A two-dimensional donor with Rashba coupling, in a Zeeman field

In effective atomic units, H = ½p² + 1.5(σ_xp_y − σ_yp_x) − 2σ_z − 1/r, with Pauli matrices σ. Enclose E, the lowest level with J_z = L_z + σ_z/2 = 1/2, in the 2D continuum.

Bounds, including intermediate ones, are rounded outwards (lower ones down, upper ones up), and each ε up to which W ≥ 0 is proved is rounded down. Gaps and percentages come from the printed numbers.

Without the attraction, H₀ has the lowest band ½p² − √((1.5p_y)² + (1.5p_x)² + 2²). At its minimum the spin makes an angle with the field whose cosine is 8/9, and the energy is E₀ = −1.5²/2 − 2²/4.5 = −145/72.

Absorbing the coupling into a matrix gauge field costs at most (2.25 + 2.25)/2, so the diamagnetic inequality gives E ≥ −2 − 2.25 − 2 = −6.25. Giving 0.29p² to the attraction puts its lowest level in this sector, n = 1/2, at −2/0.58. Then the band of H₀ − 0.29p² starts at −1.5²/0.84 − 0.42·2²/4.5 ≥ −3.052. Together, E ≥ −6.501. From above, the trial function e^(−λr) with n, m, spin = 1/2, 0, ↑ has ⟨H⟩ = 0.5λ² − 2λ − 2, and λ = 2 gives E ≤ −4.

To prove E ≥ ε, show that H − ε has no negative eigenvalue. For a share t of the kinetic energy, write H − ε = [t(p² + λ²)/2 − 1/r] + W. The bracket is diagonal in the Sturmians, which are Coulomb functions with the common exponent λ and ⟨1/r⟩ = 1. Its entries are tλn − 1, with n = radial nodes + |m| + ½, so only the first few are negative. If W ≥ 0, then W ≥ WP(PWP)⁻¹PW for any projector P (Aronszajn), and with P on a few Sturmians that leaves a finite matrix. For one function φ, with w = ⟨s, Wφ⟩ on each Sturmian s, the determinant changes sign, so that one negative eigenvalue is lifted, if ⟨φ, Wφ⟩ + Σw²/(tλn − 1) < 0. Sturmians left out of a table have w = 0.

Take t = 0.452, λ = 3.5 and ε = −5.33. Then the band of H₀ − 0.226p² starts at −1.5²/1.096 − 0.548·2²/4.5 ≥ −2.54004. That is at least ε + tλ²/2 = −2.5615, so W ≥ 0. For the single Sturmian φ with n, m, spin = 1/2, 0, ↑,
  Wφ = [0.959/r − 0.795 + 1.5(σ_xp_y − σ_yp_x) − 2σ_z]φ.
The table has each operator's element between s and φ at λ = 1. By scaling, w is their sum with the weights −0.795/3.5 ≈ −0.22714, 1.5 and −2/3.5 ≈ −0.57143, plus 0.959 for s = φ.
s (n, m, spin) | overlap | σ_xp_y − σ_yp_x | σ_z | w | tλn − 1 | w²/(tλn − 1)
1/2, 0, ↑ | 1/2 | 0 | 1/2 | 0.55972 | −0.209 | −1.4990
3/2, 0, ↑ | −1/2 | 0 | −1/2 | 0.39929 | 1.373 | 0.11612
3/2, 1, ↓ | 0 | √2/2 | 0 | 1.0607 | 1.373 | 0.81944
The last column and ⟨φ, Wφ⟩ = 0.55972 add up to −0.0037 < 0. That lifts the bracket's only negative entry, so E ≥ −5.33.

A mixture φ = Σ c·s does better, at t = 0.51, λ = 3 and ε = −5.1. Then the band of H₀ − 0.255p² starts at −1.5²/0.98 − 0.49·2²/4.5 ≥ −2.73148. That covers ε + tλ²/2 = −2.805. With ⟨X⟩ for ⟨s, Xφ⟩ at λ = 3,
  w = ⟨s, Wφ⟩ = 1.47·n·c + 0.6⟨1⟩ + 1.5⟨σ_xp_y − σ_yp_x⟩ − 2⟨σ_z⟩.
s (n, m, spin) | c | ⟨1⟩ | ⟨σ_xp_y − σ_yp_x⟩ | ⟨σ_z⟩ | w | tλn − 1 | w²/(tλn − 1)
1/2, 0, ↑ | 15 | 2.667 | −2.121 | 2.667 | 4.110 | −0.235 | −71.88
3/2, 0, ↑ | −1 | −3.000 | 0 | −3.000 | 1.995 | 1.295 | 3.073
3/2, 1, ↓ | −3 | −1.50000 | 10.6066 | 1.50000 | 5.395 | 1.295 | 22.48
5/2, 0, ↑ | 0 | 0.3333 | 2.121 | 0.3333 | 2.715 | 2.825 | 2.609
5/2, 1, ↓ | 0 | 0.86603 | −1.2247 | −0.86603 | 0.4146 | 2.825 | 0.061
Here Σ cw = 43.47 and the last column sums to −43.66. Their total is negative, so E ≥ −5.1.

Now P takes all Sturmians with n ≤ N. The upper bound is Rayleigh–Ritz's in the same shells, with its own λ, and both are checked in interval arithmetic.
N | functions | λ | t | lower | upper | gap/binding | seconds, given λ
1/2 | 1 | 3.5 | 0.452 | −5.33 | −4.0 | 0.43 | 0.01
3/2 | 3 | 3 | 0.517 | −5.0909 | −5.042 | 0.016 | 0.01
5/2 | 5 | 3.5 | 0.426 | −5.0825 | −5.0781 | 0.0014 | 0.01
9/2 | 9 | 3.5 | 0.426 | −5.0813378 | −5.081314 | 7.8e-6 | 0.01
13/2 | 13 | 3 | 0.51 | −5.081332830 | −5.081332738 | 3.0e-8 | 0.009
The binding energy obeys 3.067443849 ≤ E₀ − E ≤ 3.067443942, and relative gaps use its lower end. The earlier lower bounds fall short of the best upper one by 38% (diamagnetic inequality), 46% (shared kinetic energy), 8.1% (one-function projection) and 0.61% (mixture).

Perturbation theory from −2 adds −2 at first order, and −2.25 (|m| = 1) at second order. Its total, −6.25, is below the best lower bound by 38% of the binding energy.

At N = 5/2 and λ = 3.5, a small t leaves more Sturmians with tλn < 1, and a large t makes W ≥ 0 fail sooner:
t | 1/(tλ) | W ≥ 0 is proved up to ε = | lower
0.04 | 7.14 | −2.271 | none found
0.1 | 2.86 | −2.663 | −5.30
0.2 | 1.43 | −3.343 | −5.101
0.426 | 0.671 | −5.080 | −5.0825
0.71 | 0.402 | −8.486 | −8.49

The best Ritz function's moments (uncertified), with the first trial's in brackets, are ⟨1/r⟩ ≈ 4.80 (4.00), ⟨r⟩ ≈ 0.390 (0.500), ⟨σ_xp_y − σ_yp_x⟩ ≈ −1.55 (0) and ⟨σ_z⟩ ≈ 0.759 (1.00). The weights of abs(m) = 0 and 1 are 0.8793 and 0.1207.

Other levels, bounded the same way:
sector | level | lower | upper | level − E ≥ | ≤
J_z = −1/2 | 1 | −3.5488 | −3.5487 | 1.5325 | 1.5327
J_z = 3/2 | 1 | −2.7408 | −2.7407 | 2.3405 | 2.3407
J_z = −3/2 | 1 | −2.4911 | −2.4910 | 2.5902 | 2.5904

Varying the Zeeman field:
Zeeman field | E₀ | binding at least | at most
0 | −1.125 | 2.7053 | 2.7056
1 | −97/72 | 3.0309 | 3.0310
2 | −145/72 | 3.0674 | 3.0675
4 | −4 | 2.7375 | 2.7376
8 | −8 | 2.4414 | 2.4415
So the binding energy isn't monotonic in it.